Random isotopes in a harmonic ladder with unequal legs: the zero-point energy

Atoms of mass 1 (A) and 3 (B) on the infinite ladder with unequal legs (one leg of A sites and one of B sites) have one displacement x each. An A site (1/2 of all) has 2 AA bonds and 1 rung bond, and a B site has 2 BB bonds and 1 rung bond. A bond costs ½K(x_i − x_j)², with K = 2 (AA), 2 (BB) and 1 (rung). Independently, with probability 1/2, each atom has its mass multiplied by 4.
Bound the quantum ground-state energy per atom, e, with ħ = 1.

Bounds and ranges, including those in percent, are rounded outwards (lower ends down, upper ends up). Gaps and other percentages come from the printed bounds.

Let ξ = 1 or 1/4 be the factor on an atom's inverse mass, so that ξ_k = ⟨ξᵏ⟩ = 5/8, 17/32, 65/128, 257/512. With D the force-constant matrix in mass-weighted coordinates, e = ½ tr √D per atom. This is 0.82400 to 0.82406 if every ξ = 1, and 0.41200 to 0.41203 if every ξ = 1/4. It is jointly concave in the ξ's and, as a trace norm, jointly convex in their square roots. By Jensen's inequality, the uniform crystal with ξ = 5/8 gives e ≤ 0.6515, and that with ξ = 9/16 = ⟨√ξ⟩² gives e ≥ 0.6180. The latter is also the energy of two pure domains, up to rounding.

At most μ₀ = 1 mode per atom can have ω > 0. The moments μ_k = tr Dᵏ per atom are sums over closed walks on the atoms. Staying has the weight 5/m on A and 5/m on B, and stepping along a bond −K/m. Using one atom j times brings a factor ξ_j:
μ₁ = (10/3)ξ₁ = 25/12
μ₂ = (125/9)ξ₂ + (43/9)ξ₁² = 1775/192
μ₃ = (1750/27)ξ₃ + (590/9)ξ₁ξ₂ = 188975/3456
μ₄ = (25625/81)ξ₄ + (34300/81)ξ₁ξ₃ + (673/3)ξ₂² + (3104/81)ξ₁²ξ₂ + (16/9)ξ₁⁴ ≈ 364.7313

Now 2e sums ω over the modes, and μ_k sums ω²ᵏ. By Hölder's inequality, e ≤ ½√(μ₀μ₁) ≤ 0.7217 and e ≥ ½√(μ₁³/μ₂) ≥ 0.4944. Polynomials that are nonnegative for ω ≥ 0 and have no odd power beyond ω, summed over the modes, do better:
(ω − 1)²(ω − 2.5)²(ω² + 7ω + 14.75) = ω⁶ − 17ω⁴ + 138.1875ω² − 214.375ω + 92.1875 ≥ 0, so 428.75e ≤ 92.1875μ₀ + 138.1875μ₁ − 17μ₂ + μ₃, or e ≤ 0.6475.
ω(ω − 1.5)²(ω − 2.5)²(316ω³ + 2528ω² + 7201ω + 7680) = 316ω⁸ − 5597ω⁶ + 36387.25ω⁴ − 129135.9375ω² + 108000ω ≥ 0, so 216000e ≥ 129135.9375μ₁ − 36387.25μ₂ + 5597μ₃ − 316μ₄, or e ≥ 0.5714.

Such polynomials with n double roots need the moments up to μ_2n, and the best roots are Gauss nodes. The moments are exact, from an expansion in the fluctuations of ξ with the listed number of terms.
n | μ_2n/μ_(2n−1) | terms | e ≥ | e ≤ | gap/upper bound | seconds from n − 1 to n
2 | 6.67 | 176 | 0.5756 | 0.6473 | 11% | 0.003
3 | 7.34 | 678 | 0.5971 | 0.6337 | 5.8% | 0.004
4 | 7.66 | 2334 | 0.6077 | 0.6280 | 3.2% | 0.007
5 | 7.86 | 7470 | 0.6126 | 0.6260 | 2.1% | 0.02
6 | 8.00 | 22900 | 0.6152 | 0.6245 | 1.5% | 0.07
8 | 8.19 | 198326 | 0.6175 | 0.6230 | 0.88% | 0.7
10 | 8.30 | 1611954 | 0.6187 | 0.6223 | 0.58% | 7
In all, 0.6187 ≤ e ≤ 0.6223.

The random mixture lies 0.1% to 0.7% above two pure domains, so zero-point motion strictly favours demixing. At other probabilities, with n = 9 or the domains for the lower bound:
probability | μ₁ | μ₂ | e ≥ | e ≤ | excess over domains
0.1 | 37/12 | 16.675 | 0.78280 (domains) | 0.78513 | at most 0.30%
0.25 | 65/24 | 10589/768 | 0.7210 | 0.7247 | at most 0.52%
0.75 | 35/24 | 3869/768 | 0.5150 (domains) | 0.5187 | at most 0.72%
0.9 | 13/12 | 2.6748 | 0.45320 (domains) | 0.45573 | at most 0.56%